Partition function of an Ising spin glass on a small-world ring

Spins σ = ±1 on sites a to h have H = −ΣJσσ′ over 12 bonds.
J = −1: ab, bf, cd, de, ef, fg, fh
J = 3: ah, bc, gh
J = −3: df, dg
Bound ln Z at kT = 3.

Bounds are rounded outwards (lower ones down, upper ones up), and the gaps between them come from the printed numbers.

As a trial state, keep only the tree ab, ah, bc, bf, dg, ef, gh. Correlations multiply along it, with t₁ = tanh(1/3) = 0.3215 and t₃ = tanh(1) = 0.7616, so the other bonds' J⟨σσ⟩ are: cd via bahg, −t₁t₃⁴; de via ghabf, −t₁³t₃³; df via ghab, 3t₁²t₃³; fg via bah, −t₁²t₃²; fh via ba, −t₁²t₃. Gibbs–Bogoliubov adds (−t₁²t₃ − t₁²t₃² + 3t₁²t₃³ − t₁t₃⁴ − t₁³t₃³)/T to 8 ln 2 + 3 ln cosh(1/3) + 4 ln cosh(1), so ln Z ≥ 7.402. Retuning the tree's correlations gives 7.410, with ab moving most, to −0.21.

If a random tree contains each bond with probability ρ, then H is the mean of tree models with couplings J/ρ, and convexity bounds ln Z from above. With the two trees
ah, bf, cd, df, ef, fg, gh
ab, ah, bc, de, dg, fh, gh
equally likely, ln Z ≤ 8 ln 2 + (7/2) ln cosh(2/3) + 2 ln cosh(1) + (3/2) ln cosh(2) ≤ 9.127. Weighting all spanning trees by Π|J| makes ρ = |J| times the effective resistance: it runs from about 0.28 on fg to about 0.85 on ah. The unrounded values give 9.024.

Any n sites can hold Σρ ≤ n − 1, and within that limit the best ρ evens out |J|/ρ. Taking the densest part each time, and then contracting it, gives the bonds among d, f, g, h, with Σ|J| = 11 for three tree bonds; then ab, ah, bc, bf, cd, with Σ|J| = 9 for three tree bonds; then de, ef, with Σ|J| = 2 for one tree bond. So ln Z ≤ 8 ln 2 + 3 ln cosh(11/9) + 3 ln cosh(1) + ln cosh(2/3) ≤ 8.891, whatever the signs.

Splitting Z by the relative signs of some spins merges them into one, which feels the sum of their fields. Each line bounds one branch's ln Z with its own best ρ, after any constant ΣJσσ′/T among the merged spins.
f = g: field −b − 6d − e + 2h; −1/3 + 7 ln 2 + ln cosh(2) + 2 ln cosh(1) + 2 ln cosh(5/6) + ln cosh(2/3) ≤ 7.5452
f = −g: field −b − e − 4h; 1/3 + 7 ln 2 + ln cosh(4/3) + 2 ln cosh(1) + ln cosh(2/3) + 2 ln cosh(1/2) ≤ 7.2080
f = g = a: field −2b − 6d − e + 5h; −1/3 + 6 ln 2 + ln cosh(2) + ln cosh(5/3) + 2 ln cosh(1) + ln cosh(2/3) ≤ 7.2342
f = g = −a: field −6d − e − h; −1/3 + 6 ln 2 + ln cosh(2) + ln cosh(1) + ln cosh(2/3) + 2 ln cosh(1/3) ≤ 5.9010
f = −g = a: field −2b − e − h; 1/3 + 6 ln 2 + ln cosh(1) + ln cosh(2/3) + 2 ln cosh(1/2) + ln cosh(1/3) ≤ 5.4283
f = −g = −a: field −e − 7h; 1/3 + 6 ln 2 + ln cosh(7/3) + ln cosh(1) + 3 ln cosh(1/3) ≤ 6.7393
f = g = a = e: field −2b − 7d + 5h; −2/3 + 5 ln 2 + ln cosh(7/3) + ln cosh(5/3) + 2 ln cosh(1) ≤ 6.3248
f = g = a = −e: field −2b − 5d + 5h; 5 ln 2 + 2 ln cosh(5/3) + 2 ln cosh(1) ≤ 6.3505
f = g = −a = e: field −7d − h; −2/3 + 5 ln 2 + ln cosh(7/3) + ln cosh(1) + 2 ln cosh(1/3) ≤ 4.9916
f = g = −a = −e: field −5d − h; 5 ln 2 + ln cosh(5/3) + ln cosh(1) + 2 ln cosh(1/3) ≤ 5.0173
f = −g = a = e: field −2b − d − h; 5 ln 2 + ln cosh(1) + 2 ln cosh(2/3) + ln cosh(1/3) ≤ 4.3691
f = −g = a = −e: field −2b + d − h; 2/3 + 5 ln 2 + ln cosh(1) + 2 ln cosh(2/3) + ln cosh(1/3) ≤ 5.0358
f = −g = −a = e: field −d − 7h; 5 ln 2 + ln cosh(7/3) + ln cosh(1) + 2 ln cosh(1/3) ≤ 5.6582
f = −g = −a = −e: field d − 7h; 2/3 + 5 ln 2 + ln cosh(7/3) + ln cosh(1) + 2 ln cosh(1/3) ≤ 6.3249
The table sums Z over these branches and those of further splits, giving each its own retuned tree for the lower bound. The spins are picked greedily for the upper bound, in an untimed search. Gaps are relative to ln Z − 8 ln 2, which by enumeration is 2.142.
spins merged | ln Z ≥ | ln Z ≤ | gap | time
fg | 7.650 | 8.084 | 20% | 0.07 s
fga | 7.670 | 7.946 | 13% | 0.07 s
fgae | 7.674 | 7.827 | 7.1% | 0.09 s
fgaec | 7.686 | 7.687 | 0.047% | 0.03 s

Of three rings of 3 bonds, def and dfg are frustrated; of four rings of 4 bonds, abfh, bcdf and dfhg are frustrated. Enumeration gives the levels −14 (×6), −12 (×10), −10 (×16), −8 (×14), … and ln Z = 7.687. Bethe's choice ρ = 1 gives 8.096, which the bounds already show to be too high. At other temperatures, without branching, ln Z is bounded as follows.
T | tree ≥ | exact | reweighted ≤
12 | 5.69 | 5.72 | 5.79
6 | 6.12 | 6.19 | 6.49
3/2 | 11.34 | 11.65 | 15.51
3/4 | 20.22 | 20.58 | 30.04